Casimir bounds for Fe₈ as a sulfide-bridged trigonal prism with both ends capped

Sites 1, 8 are Fe³⁺ (s = 5/2); sites 2…7 are Fe²⁺ (s = 2). H = Σ J Sᵢ·Sⱼ over 15 bonds (model values, cm⁻¹):
J = 250 on 1–2, 1–3, 1–4, 5–8, 6–8, 7–8
J = 50 on 2–3, 2–4, 2–5, 3–4, 3–6, 4–7, 5–6, 5–7, 6–7
Bound E₀, the lowest of its 562,500 energies, by splitting H into solvable pieces.

Bounds are rounded outwards (lower ones down, upper ones up). Gaps, the slack and its shares come from the printed numbers.

If H is a sum of pieces, E₀ is at least the sum of their lowest eigenvalues. S(A) sums the spins on the sites A, so S(A)² = Σ s(s+1) + 2Σ Sᵢ·Sⱼ. Two such spins of sizes a and b, coupled to c (written a ⊗ b → c), have S(A)·S(B) = [c(c+1) − a(a+1) − b(b+1)]/2. Images are under the 12 symmetries generated by (2 3)(5 6), (3 4)(6 7) and (1 8)(2 5)(3 6)(4 7).

Minimizing each bond, E₀ ≥ −6×250×2×(5/2 + 1) − 9×50×2×(2 + 1) = −13200. That would need S₂·S(1,3,4,5) = −7 − 3×6 = −25, below its minimum −19.

A star is a site with some of its neighbours. A linear program shares the couplings among stars:
  25 S₂·S(1,3,4,5) ≥ −25×2×(17/2 + 1) = −475 [6 images]
  225 S₁·S(2,3,4) ≥ −225×(5/2)×(6 + 1) = −3937.5; likewise S₈·S(5,6,7)
Pairs in several pieces get their full J: 225 + 25 = 250 on 1–2; 2×25 = 50 on 2–3, 2–5 (and pairs equivalent by symmetry). So E₀ ≥ −6×475 − 2×3937.5 = −10725. No weights do better: ⟨Sᵢ·Sⱼ⟩ = −35/6 on 1–2, 1–3, 1–4, 5–8, 6–8, 7–8; −55/12 on 2–3, 2–4, 3–4, 5–6, 5–7, 6–7; −4 on 2–5, 3–6, 4–7 obeys all such inequalities at this energy. But it makes S(1,2,3,4)² = 26.75 + 2×(−3×35/6 − 3×55/12) = −35.75, below its minimum 0.75.

Adding triangles and tetrahedra:
  125 S₁·S(2,3,4) ≥ −125×(5/2)×(6 + 1) = −2187.5; likewise S₈·S(5,6,7)
  25 S(1,2,3)² ≥ 25×(1/2)×(3/2) = 18.75; likewise S(1,2,4)², S(1,3,4)², S(5,6,8)², S(5,7,8)² and S(6,7,8)²
  25 S₂·S(1,5) ≥ −25×2×(9/2 + 1) = −275; likewise S₃·S(1,6), S₄·S(1,7), S₅·S(2,8), S₆·S(3,8) and S₇·S(4,8)
Pairs in several pieces get their full J: 125 + 2×50 + 25 = 250 on 1–2; 2×25 = 50 on 2–5 (and pairs equivalent by symmetry). Subtract the squares' s(s+1) terms, 150×8.75 + 300×6 = 3112.5. So E₀ ≥ −2×2187.5 + 6×18.75 − 6×275 − 3112.5 = −9025. Bicliques such as S(1,2)·S(3,4) gain nothing.

S(A)², S(B)² and S(A)·S(B) commute, so mixed pieces are solvable too, bonded or not:
  225 S₁·S(2,3,4) + 25 S(2,3,4)² is least at 5/2 ⊗ 6 → 7/2: 225×(−17.5) + 25×42 = −2887.5 [2 images]
  25 S₂·S(1,5) ≥ −25×2×(9/2 + 1) = −275; likewise S₃·S(1,6), S₄·S(1,7), S₅·S(2,8), S₆·S(3,8) and S₇·S(4,8)
Pairs in several pieces get their full J: 225 + 25 = 250 on 1–2; 2×25 = 50 on 2–5 (and pairs equivalent by symmetry). Subtract the squares' s(s+1) terms, 150×6 = 900. So E₀ ≥ −2×2887.5 − 6×275 − 900 = −8325.

Any state's mean energy bounds E₀ from above. A collinear state with 2, 3, 4, 8 down frustrates 2–3, 2–4, 3–4, 5–6, 5–7, 6–7 and gives −6×1250 − 3×200 + 6×200 = −6900. In a coupled state Sᵢ acts as gᵢS(A) (projection theorem), with g = 1 at first. Joining A to B adds the energy K times the product S(A)·S(B), where K = Σ J gᵢgⱼ over the bonds between them:
  Align S(2,3,4) to 6: g = 1/3, inner bonds 3×50×4 = 600.
  Align S(5,6,7) to 6: g = 1/3, inner bonds 3×50×4 = 600.
  S(5,6,7) with S₈, 6 ⊗ 5/2 → 7/2: product (15.75 − 42 − 8.75)/2 = −17.5, K = 3×250×(1/3) = 250, energy −4375; g scales by (42 − 17.5)/15.75 = 14/9 and −5/9.
  S₁ with S(2,3,4), 5/2 ⊗ 6 → 7/2: product (15.75 − 8.75 − 42)/2 = −17.5, K = 3×250×(1/3) = 250, energy −4375; g scales by (8.75 − 17.5)/15.75 = −5/9 and 14/9.
  S(1,2,3,4) with S(5,6,7,8), 7/2 ⊗ 7/2 → 0: product (0 − 15.75 − 15.75)/2 = −15.75, K = 3×50×(14/27)×(14/27) = 9800/243, energy −17150/27.
So E₀ ≤ 2×600 − 2×4375 − 17150/27 < −8185.1, with S = 0.

method | certified E₀ | relative gap to −8211.9
15 bonds | ≥ −13200.0 | 61%
+ 74 stars | ≥ −10725.0 | 31%
+ 10 triangles and tetrahedra | ≥ −9025.0 | 9.9%
+ 9 bicliques | ≥ −9025.0 | 9.9%
8 pieces as above | ≥ −8325.0 | 1.4%
SDP, ⟨O†O⟩ ≥ 0 for O linear in the spins (6 moments, <0.1 s) | ≥ −9968.6 | 21%
SDP, O quadratic (59 moments, <0.1 s) | ≥ −8218.7 | 0.083%
collinear | ≤ −6900.0 | 16%
coupled | ≤ −8185.1 | 0.33%
matrix-product state (76 multiplets kept, S = 0, 0.8 s) | ≤ −8211.9 | 0

Uncertified ⟨Sᵢ·Sⱼ⟩, averaged over images, in the matrix-product state (coupled state in brackets): −5.81 (−5.83) on 1–2, 3.94 (4.00) on 2–3, −4.56 (−4.23) on 2–5. The last split's slack, −8211.9 + 8325 = 113.1, divides among its pieces by how far their means in that state (from unrounded correlations) exceed their minima:
piece | mean | minimum | share with images
25 S₂·S(1,5) | −259.06 | −275 | 85%
225 S₁·S(2,3,4) + 25 S(2,3,4)² | −2878.8 | −2887.5 | 15%